Three particles on a line with contact forces, of masses 5, 5 and 1

In the 1D continuum (ħ = 1), three particles with masses 5, 5 and 1 have
H = p₁²/10 + p₂²/10 + p₃²/2 − 4δ(x₁₂) − 3δ(x₁₃) − 3δ(x₂₃).
E is the bottom of the spectrum at zero total momentum, with no exchange symmetry imposed. Here xᵢⱼ = xᵢ − xⱼ.

Final and intermediate bounds are rounded outwards (lower ones down, upper ones up). Percentage gaps come from the printed bounds.

1. Pairs. If the momentum k is conjugate to a separation x, the lowest level of ak² − gδ(x) is −g²/(4a). A sum of such terms is at least the sum of their minima, and repulsions can be dropped. If each particle splits its kinetic energy equally among its pairs, they get a = 0.1, 0.3, 0.3, and E ≥ −(16/0.1 + 2·9/0.3)/4 = −55.

2. Better shares. Each of these momenta is conjugate to its pair's separation, and is squared using p₁ + p₂ + p₃ = 0:
k₁₂ = p₁/2 − p₂/2, k₁₂² = p₁²/2 + p₂²/2 − p₃²/4
k₁₃ = p₁/8 − 7p₃/8, k₁₃² = p₁²/8 − 7p₂²/64 + 7p₃²/8
k₂₃ = p₂/8 − 7p₃/8, k₂₃² = −7p₁²/64 + p₂²/8 + 7p₃²/8
The kinetic energy is at least 0.19k₁₂² + 0.312k₁₃² + 0.312k₂₃², term by term:
p₁²: (1/2)·0.19 + (1/8)·0.312 − (7/64)·0.312 ≤ 0.1
p₂²: (1/2)·0.19 − (7/64)·0.312 + (1/8)·0.312 ≤ 0.1
p₃²: −(1/4)·0.19 + (7/8)·0.312 + (7/8)·0.312 ≤ 1/2
So E ≥ −(16/0.19 + 2·9/0.312)/4 = −17525/494 ≥ −35.476.

3. Local energy. The kinks of ψ = exp(−(5/2)(4|x₁₂| + |x₁₃| + |x₂₃|)) cancel every δ. With the particles in a given order, ψ decays along each gap at a rate that sums the coefficients across it. Let Q = Σ (change of rate at a particle)²/(its mass). With rates in units of 5/2, Hψ/ψ = −(25/8)Q. Up to symmetry, with relative multiplicities marked ×, the orders are
123 (×2): rates 5, 2; Q = 5²/5 + 3²/5 + 2² = 10.8
132: rates 5, 5; Q = 5²/5 + 5²/5 = 10
By Barta's inequality the worst order, 123, gives E ≥ −(25/8)·10.8 = −33.75.

4. The same ψ as a trial state. An order's weight is its relative multiplicity (1 unless marked) over the product of its rates:
Σ weights = 2/10 + 1/25 = 0.24,
Σ weights·Q = 21.6/10 + 10/25 = 2.56,
so E ≤ −(25/8)·2.56/0.24 = −100/3 ≤ −33.333.

Result: −33.75 ≤ E ≤ −33.333. Relative to the trial state's total binding, 33.333, the gaps are 65.0% (equal shares), 6.4% (tuned shares) and 1.3% (local energy). Orders equivalent to 123 hold 83.3% of ψ².

The same argument bounds each pair of fragments. Their largest Q add up to one of these values, each shown for one split:
23 and 1: 1²/5 + 1² = 1.2
12 and 3: 4²/5 + 4²/5 = 6.4
So the break-up threshold is at least −(25/8)·6.4 = −20, and the cluster is bound by at least 13.333.

Second case. Three particles with masses 1, 5 and 5 have
H = p₁²/2 + p₂²/10 + p₃²/10 − 3δ(x₁₂) − 2δ(x₁₃) − δ(x₂₃).

1. Pairs. If each particle splits its kinetic energy equally among its pairs, they get a = 0.3, 0.3, 0.1, and E ≥ −(9/0.3 + 4/0.3 + 1/0.1)/4 = −40/3 ≥ −13.34.

2. Better shares. Each of these momenta is conjugate to its pair's separation, and is squared using p₁ + p₂ + p₃ = 0:
k₁₂ = 0.72p₁ − 0.28p₂, k₁₂² = 0.72p₁² + 0.28p₂² − 0.2016p₃²
k₁₃ = 5p₁/8 − 3p₃/8, k₁₃² = 5p₁²/8 − 15p₂²/64 + 3p₃²/8
k₂₃ = 0.4p₂ − 0.6p₃, k₂₃² = −0.24p₁² + 0.4p₂² + 0.6p₃²
The kinetic energy is at least 0.455k₁₂² + 0.32k₁₃² + 0.119k₂₃², term by term:
p₁²: 0.72·0.455 + (5/8)·0.32 − 0.24·0.119 ≤ 1/2
p₂²: 0.28·0.455 − (15/64)·0.32 + 0.4·0.119 = 0.1
p₃²: −0.2016·0.455 + (3/8)·0.32 + 0.6·0.119 ≤ 0.1
So E ≥ −(9/0.455 + 4/0.32 + 1/0.119)/4 ≥ −10.18.

3. Local energy. The kinks of ψ = exp(−(5/6)(3|x₁₂| + 2|x₁₃| + 3|x₂₃|)) cancel every δ. With rates in units of 5/6, Hψ/ψ = −(25/72)Q. Up to symmetry the orders are
123: rates 5, 5; Q = 5² + 5²/5 = 30
132: rates 5, 6; Q = 5² + 1²/5 + 6²/5 = 32.4
213: rates 6, 5; Q = 6²/5 + 1² + 5²/5 = 13.2
By Barta's inequality the worst order, 132, gives E ≥ −(25/72)·32.4 = −11.25.

4. The same ψ as a trial state.
Σ weights = 1/25 + 1/30 + 1/30 = 8/75 ≤ 0.10667,
Σ weights·Q = 30/25 + 32.4/30 + 13.2/30 = 2.72,
so E ≤ −(25/72)·2.72/0.10667 ≤ −8.85.

Result: −10.18 ≤ E ≤ −8.85. Relative to the trial state's total binding, 8.85, the gaps are 50.7% (equal shares), 15.0% (tuned shares) and 27.1% (local energy). Orders equivalent to 132 hold 31.25% of ψ², and those equivalent to 123, with the largest weight, hold 37.5%.

The same argument bounds each pair of fragments. Their largest Q add up to one of these values, each shown for one split:
23 and 1: 3²/5 + 3²/5 = 3.6
13 and 2: 2² + 2²/5 = 4.8
12 and 3: 3² + 3²/5 = 10.8
So the break-up threshold is at least −(25/72)·10.8 = −3.75, and the cluster is bound by at least 5.1.

Third case. Three particles with masses 5, 1 and 5 have
H = p₁²/10 + p₂²/2 + p₃²/10 − 4δ(x₁₂) − 3δ(x₁₃) − 6δ(x₂₃).

1. Pairs. If each particle splits its kinetic energy equally among its pairs, they get a = 0.3, 0.1, 0.3, and E ≥ −(16/0.3 + 9/0.1 + 36/0.3)/4 = −395/6 ≥ −65.84.

2. Better shares. Each of these momenta is conjugate to its pair's separation, and is squared using p₁ + p₂ + p₃ = 0:
k₁₂ = 0.3p₁ − 0.7p₂, k₁₂² = 0.3p₁² + 0.7p₂² − 0.21p₃²
k₁₃ = 0.6p₁ − 0.4p₃, k₁₃² = 0.6p₁² − 0.24p₂² + 0.4p₃²
k₂₃ = 0.77p₂ − 0.23p₃, k₂₃² = −0.1771p₁² + 0.77p₂² + 0.23p₃²
The kinetic energy is at least 0.287k₁₂² + 0.151k₁₃² + 0.434k₂₃², term by term:
p₁²: 0.3·0.287 + 0.6·0.151 − 0.1771·0.434 ≤ 0.1
p₂²: 0.7·0.287 − 0.24·0.151 + 0.77·0.434 ≤ 1/2
p₃²: −0.21·0.287 + 0.4·0.151 + 0.23·0.434 ≤ 0.1
So E ≥ −(16/0.287 + 9/0.151 + 36/0.434)/4 ≥ −49.58.

3. Local energy. The kinks of ψ = exp(−(5/6)(4|x₁₂| + 9|x₁₃| + 6|x₂₃|)) cancel every δ. With rates in units of 5/6, Hψ/ψ = −(25/72)Q. Up to symmetry the orders are
123: rates 13, 15; Q = 13²/5 + 2² + 15²/5 = 82.8
132: rates 13, 10; Q = 13²/5 + 3²/5 + 10² = 135.6
213: rates 10, 15; Q = 10² + 5²/5 + 15²/5 = 150
By Barta's inequality the worst order, 213, gives E ≥ −(25/72)·150 = −625/12 ≥ −52.09.

4. The same ψ as a trial state.
Σ weights = 1/195 + 1/130 + 1/150 = 19/975 ≤ 0.019488,
Σ weights·Q = 82.8/195 + 135.6/130 + 150/150 = 802/325 ≥ 2.4676,
so E ≤ −(25/72)·2.4676/0.019488 ≤ −43.96.

Result: −49.58 ≤ E ≤ −43.96. Relative to the trial state's total binding, 43.96, the gaps are 49.8% (equal shares), 12.8% (tuned shares) and 18.5% (local energy). Orders equivalent to 213 hold 34.2% of ψ², and those equivalent to 132, with the largest weight, hold 39.5%.

The same argument bounds each pair of fragments. Their largest Q add up to one of these values, each shown for one split:
23 and 1: 6² + 6²/5 = 43.2
13 and 2: 9²/5 + 9²/5 = 32.4
12 and 3: 4²/5 + 4² = 19.2
So the break-up threshold is at least −(25/72)·43.2 = −15, and the cluster is bound by at least 28.96.